A moment bootstrap for the spinless t–V model on a chain with four-rings and three sites per cell at n = 1/2

Spinless fermions move on an infinite one-dimensional lattice with sites A, B and C in each cell. Each cell's bonds, with the far end's cell offset in brackets, are of three types:
  α: A–B, A–B(1)
  β: A–C
  γ: A–C(1), C–A(1)
Coordination numbers are 5 for A, 2 for B, and 3 for C.

  H = Σ_bonds [−t T_ij + V q_i q_j],

with T_ij = c†_i c_j + h.c. and q_i = n_i − ½. Here t = 1 and V = 3. There are n = 1/2 fermions per site, or 3/2 per cell, and e is the ground-state energy per site. Which families of operators raise the lower bound on e most?

Bounds on e are rounded outwards (lower ones down, upper ones up). Gaps and percentages come from the rounded bounds.

For any operators O_a, the matrix ⟨O_a† O_b⟩ is positive semidefinite. The expectation values (moments) of a ground state averaged over the symmetries of H, particle–hole included, obey this. So the least energy of all symmetric moments that do, and that have the given density, is a lower bound, which a sum of squares certifies. Sites are named by position, so B1 is site B of cell 1. The equations of motion
  [c(A1), H] = −[c(C0) + c(B1) + c(C1) + c(B2) + c(C2)] + 3 [q(C0) + q(B1) + q(C1) + q(B2) + q(C2)] c(A1),
  [c(B1), H] = −[c(A0) + c(A1)] + 3 [q(A0) + q(A1)] c(B1),
  [c(C1), H] = −[c(A0) + c(A1) + c(A2)] + 3 [q(A0) + q(A1) + q(A2)] c(C1)
suggest which O to try.

Positive density matrices on single bonds, kept throughout, give e ≥ −2.91667. At that optimum the amplitudes g = ⟨c†_i c_j⟩ around site A have Σg² = 5 × 0.500² ≈ 1.250, above Pauli's limit ⟨n⟩(1 − ⟨n⟩) = 0.500 × 0.500 ≈ 0.250. Operators are taken from windows: those of radius 0 to 5, counted in bonds, around the site C0 hold 1, 4, 12, 16, 24 and 28 sites. Taking as O every c_i and c†_i in the largest window gives −1.91245. With windows of radius 0, 1, 2, 3 and 5 this bound is −2.91667, −2.49402, −1.91529, −1.91366 and −1.91245.

Upper bounds come from trial states. Uncorrelated sites, filled at random, have energy 0. A Hartree–Fock state in a quadrupled cell (densities that differ by up to 0.80 on equivalent sites) gives e ≤ −0.99360. A matrix-product state of bond dimension 16 gives e ≤ −0.87307. Large domains of trial states with densities 1/3 and 2/3 give e ≤ −1.43316. A gap is the distance from a lower bound to −1.43316, relative to the energy 1.43316 gained over the uncorrelated sites.

Each round now tries every remaining family and keeps the best. One-site operators fill the window of radius 4, and the others that of radius 3, which has 23 bonds. Here a pair i, j is a bond; a triple i, j, k is any three connected sites; l is two bonds from i. Adjoints are included. The 6-site ρ is the density matrix of the sites A0 B0 C0 A1 B1 C1. A ground state also has ⟨[H, O]⟩ = 0, which is tried for number-conserving O of low degree whose equation needs no new moments. Trials above a size limit were skipped. Each entry is the rise of the rounded lower bound, in percent of the distance 0.47929 from −1.91245 to the upper bound, and 0 stands for anything under 0.05.
family | new moments at first | round 1 | round 2 | round 3
{n_i, c†_i c_j} | 150 | 64.5 | 0.3 | 0.1
c_i c_j | 60 | 0 | 0 | 0
q_i c_j | 180 | 97.1 | kept | kept
q_i q_j | 56 | 0 | 0 | 0
c†_i c_j c_k | 1326 | 0 | not tried | not tried
q_i q_j c_k | 1538 | 95.2 | not tried | not tried
c_i c_j c_k | 219 | 0 | 0 | 0
c_i c_l | 158 | 0 | 0 | 0
q_i c_l | 383 | 0 | 1.1 | kept
6-site ρ | 198 | 75.8 | 0.2 | 0.2
⟨[H, O]⟩ = 0 | 0 | no equations | 0 | 0.1
Once q_i c_j is in, the gain from q_i c_l grows from 0% to 1.1%. Most of what 6-site ρ offered in round 1 is also supplied by q_i c_j. Most of what {n_i, c†_i c_j} offered in round 1 is also supplied by q_i c_j.

In the ladder each row adds to those above it. The last columns are some uncertified means at one optimum. Sums and limits use their unrounded values.
added | moments | largest matrix | seconds for this solve alone | lower bound | gap | T_ij on α | q_i q_j on α | T_ij on β | T_ij on γ | q_i q_j on γ | Σg² | Pauli's limit
bonds only | 6 | 2 | <0.1 | −2.91667 | 104% | 1.000 | −0.250 | 1.000 | 1.000 | −0.250 | 1.250 | 0.250
c_i | 22 | 28 | <0.1 | −1.91245 | 33% | 0.438 | −0.250 | 0.208 | 0.452 | −0.250 | 0.209 | 0.250
q_i c_j | 202 | 74 | <0.1 | −1.44687 | 0.96% | 0.240 | −0.219 | 0.194 | 0.210 | −0.215 | 0.060 | 0.250
q_i c_l | 810 | 144 | 0.7 | −1.44151 | 0.58% | 0.236 | −0.220 | 0.175 | 0.207 | −0.217 | 0.057 | 0.250
6-site ρ | 943 | 144 | 0.9 | −1.44075 | 0.53% | 0.234 | −0.220 | 0.175 | 0.205 | −0.218 | 0.056 | 0.250

From the bound −1.44075 after round 3, leaving out q_i c_j costs 0.04599; c_i costs 0.02861; q_i c_l costs 0.00502; 6-site ρ costs 0.00076.

The gap 0.00759 of the best bound splits among the terms of H by the difference of their uncertified means:
term | coefficient per site | mean in the bound | in the best trial state | part of the gap
T_ij on α bonds | −2/3 | 0.23433 | 0.22738 | 0.0046
q_i q_j on α bonds | 2 | −0.21998 | −0.22162 | −0.0033
T_ij on β bonds | −1/3 | 0.17453 | 0.17640 | −0.0006
q_i q_j on β bonds | 1 | −0.21406 | −0.21619 | −0.0021
T_ij on γ bonds | −2/3 | 0.20521 | 0.19208 | 0.0088
q_i q_j on γ bonds | 2 | −0.21776 | −0.21764 | 0.0002

Result: −1.44075 ≤ e ≤ −1.43316, a gap of 0.53%. The best single-domain mean-field energy found, −0.99360, is too high by 0.43956 to 0.44715.